Lower bounds from smaller clusters, for d K⁺ π⁻ π⁻

Four point charges move in continuous three-dimensional space, with H = Σ pᵢ²/2mᵢ + Σᵢ<ⱼ qᵢqⱼ/rᵢⱼ and ħ = 1. Particles 1 to 4 are d, K⁺, π⁻, π⁻, with charges +1, +1, −1, −1 and masses 17.75, 4.672, 1.321, 1.321 in muon masses, so that energies are in muonic hartree. Only Coulomb forces act, and nothing decays. E is the bottom of the spectrum, at zero total momentum, with identical particles symmetric in space. Labels such as 13 name groups of particles. Bound E by splitting H.

Bounds are rounded outwards (lower ones down, upper ones up), with the hydrogen molecules' inverse masses and each ν in the sums over pairs rounded down. Gaps, and percentages of them, come from the printed numbers.

If H is split into pieces, E is at least the sum of their ground energies. An attraction −g/r with kinetic energy νk²/2, where the momentum k is conjugate to the separation, has the ground energy −g²/(2ν). An isolated pair has ν = 1/mᵢ + 1/mⱼ:
attracting pairs | g | ν | energy alone
13, 14 | 1 | 1/17.75 + 1/1.321 | −0.6147
23, 24 | 1 | 1/4.672 + 1/1.321 | −0.5149

Drop the repulsions (12, 34) and divide each particle's kinetic energy equally among its attractions. Rounded down, the pairs get ν₁₃ = ν₁₄ = 0.4066; ν₂₃ = ν₂₄ = 0.4855, so E ≥ −½[2 × 1/0.4066 + 2 × 1/0.4855] ≥ −4.5192. Better, particle 1 gives 0.5 to 13 and 0.5 to 14; 2 gives 0.5 to 23 and 0.5 to 24; 3 gives 0.55 to 13 and 0.45 to 23; 4 gives 0.55 to 14 and 0.45 to 24. Then ν₁₃ = ν₁₄ = 0.4445; ν₂₃ = ν₂₄ = 0.4476, and E ≥ −½[2 × 1/0.4445 + 2 × 1/0.4476] ≥ −4.4839.

At zero total momentum p₁ can be eliminated, and any combination Σcₙpₙ with cⱼ − cᵢ = 1 (and c₁ = 0) is conjugate to the separation of i and j. A semidefinite program picks
k₁₃ = 0.27p₂ + p₃ + 0.13p₄, ν₁₃ = 0.562
k₁₄ = 0.27p₂ + 0.13p₃ + p₄, ν₁₄ = 0.562
k₂₃ = −0.39p₂ + 0.61p₃ − 0.12p₄, ν₂₃ = 0.613
k₂₄ = −0.39p₂ − 0.12p₃ + 0.61p₄, ν₂₄ = 0.613
To three decimals, Σνk² is 0.268p₂² + 0.808p₃² + 0.808p₄² + 0.109p₂·p₃ + 0.109p₂·p₄ + 0.113p₃·p₄, and twice the kinetic energy is 0.27p₂² + 0.813p₃² + 0.813p₄² + 0.113p₂·p₃ + 0.113p₂·p₄ + 0.113p₃·p₄. Unrounded, the latter minus the former is positive semidefinite. So E ≥ −½[2 × 1/0.562 + 2 × 1/0.613] ≥ −3.4107.

A triple can also keep part of a repulsion. Each takes a positive part of the kinetic form, which fixes its three ν (rounded here, with their shares of the isolated values; the rest of each is spent in triples that lack that pair). Its energy is at least inf (hφ)/φ for its Hamiltonian h and any φ > 0 (Barta). Here log φ is a polynomial of 255 terms in compactified distances, and Bernstein expansions verify the infimum. With optimized shares:
134: potential −0.47/r₁₃ − 0.47/r₁₄ + 0.51/r₃₄, with ν₁₃ = 0.2940 (36%), ν₁₄ = 0.2940 (36%), ν₃₄ = 0.2648 (17%). Its pair 13 alone would have −0.3757, and the triple is above −0.38028.
234: potential −0.43/r₂₃ − 0.43/r₂₄ + 0.49/r₃₄, with ν₂₃ = 0.3200 (33%), ν₂₄ = 0.3200 (33%), ν₃₄ = 0.0567 (3.7%). Its pair 23 alone would have −0.2889, and the triple is above −0.29235.
123 (and likewise 124): potential −0.53/r₁₃ − 0.57/r₂₃ + 0.5/r₁₂, with ν₁₃ = 0.4717 (58%), ν₂₃ = 0.5415 (56%), ν₁₂ = 0.0152 (5.6%). Its pair 23 alone would have −0.3000, and the triple is above −0.37384.
So E ≥ −0.38028 − 0.29235 − 2 × 0.37384 ≥ −1.4204.

Alternatively, keep all six forces. At each distance R of its nuclei, a hydrogen molecule's electrons lie above the clamped curve W(R), which includes 1/R and is bounded below separately. Let −ε(s) be the resulting lower bound on the nuclear motion sk²/2 + W, so that ε(0) = 1.1746. Let 3 and 4 play the molecule's electrons, with an inverse mass of at least a = 0.757, and keep only the relative motion of 1 and 2, whose inverse masses, rounded down, add up to ν = 0.27033. Scaling gives s = ν/a ≥ 0.35, and E ≥ −ε/a = −1.0352/0.757 ≥ −1.3676. Better, give a share θ of the whole potential to this molecule, with a = 0.7553, and the rest to a second, of opposite charges, in which 1 and 2 play the electrons, with inverse mass b = 0.05633. What is left lets the nuclei vibrate with s = (0.27033 − 2b)/a ≥ 0.2 and (1.514 − 2a)/b ≥ 0.06. So E ≥ −1.0610θ²/a − 1.1066(1 − θ)²/b, whose maximum, near θ = 0.933, is at least −1.3110.

From above, 200 correlated Gaussians give E ≤ −1.2005, in ball arithmetic. Relative to that energy:
pieces | E ≥ | gap | seconds
pairs, equal shares | −4.5192 | 276% | –
pairs, tuned shares | −4.4839 | 274% | –
pairs, mixed momenta | −3.4107 | 184% | 0.03
triples | −1.4204 | 18% | 66
one hydrogen molecule | −1.3676 | 14% | –
two hydrogen molecules | −1.3110 | 9.2% | –
Thus −1.3110 ≤ E ≤ −1.2005, from the row for two hydrogen molecules. Triples close 90% of the gap that pairs leave.

The rest is uncertified. The triples' own trial energies add up to −1.4113, so up to about 4.1% of their gap comes from bounding them, and the rest from the splitting. With the repulsions dropped, the best triples would give about −3.25. In the Gaussian state the repulsion is 0.599 (12) and 0.550 (34), or 52% of the pairs' gap of 2.2102. Each triple's mean in that state exceeds its bound. The last column is the loss, relative to |E|, of the best splitting without that triple and its copies.
triple | mean | excess, over all copies | loss without it
134 | −0.30588 | 0.07440 | 18%
234 | −0.21469 | 0.07766 | 16%
123 (×2) | −0.33997 | 0.06774 | 80%

The relaxations' optimal ⟨1/r⟩, beside the Gaussian state's:
pairs | coupling | pairs' optimum | triples' optimum | Gaussians
12 | +1 | dropped | 0.56 | 0.599
13, 14 | −1 | 1.78 | 0.99 | 0.951
23, 24 | −1 | 1.63 | 0.88 | 0.825
34 | +1 | dropped | 0.35 | 0.550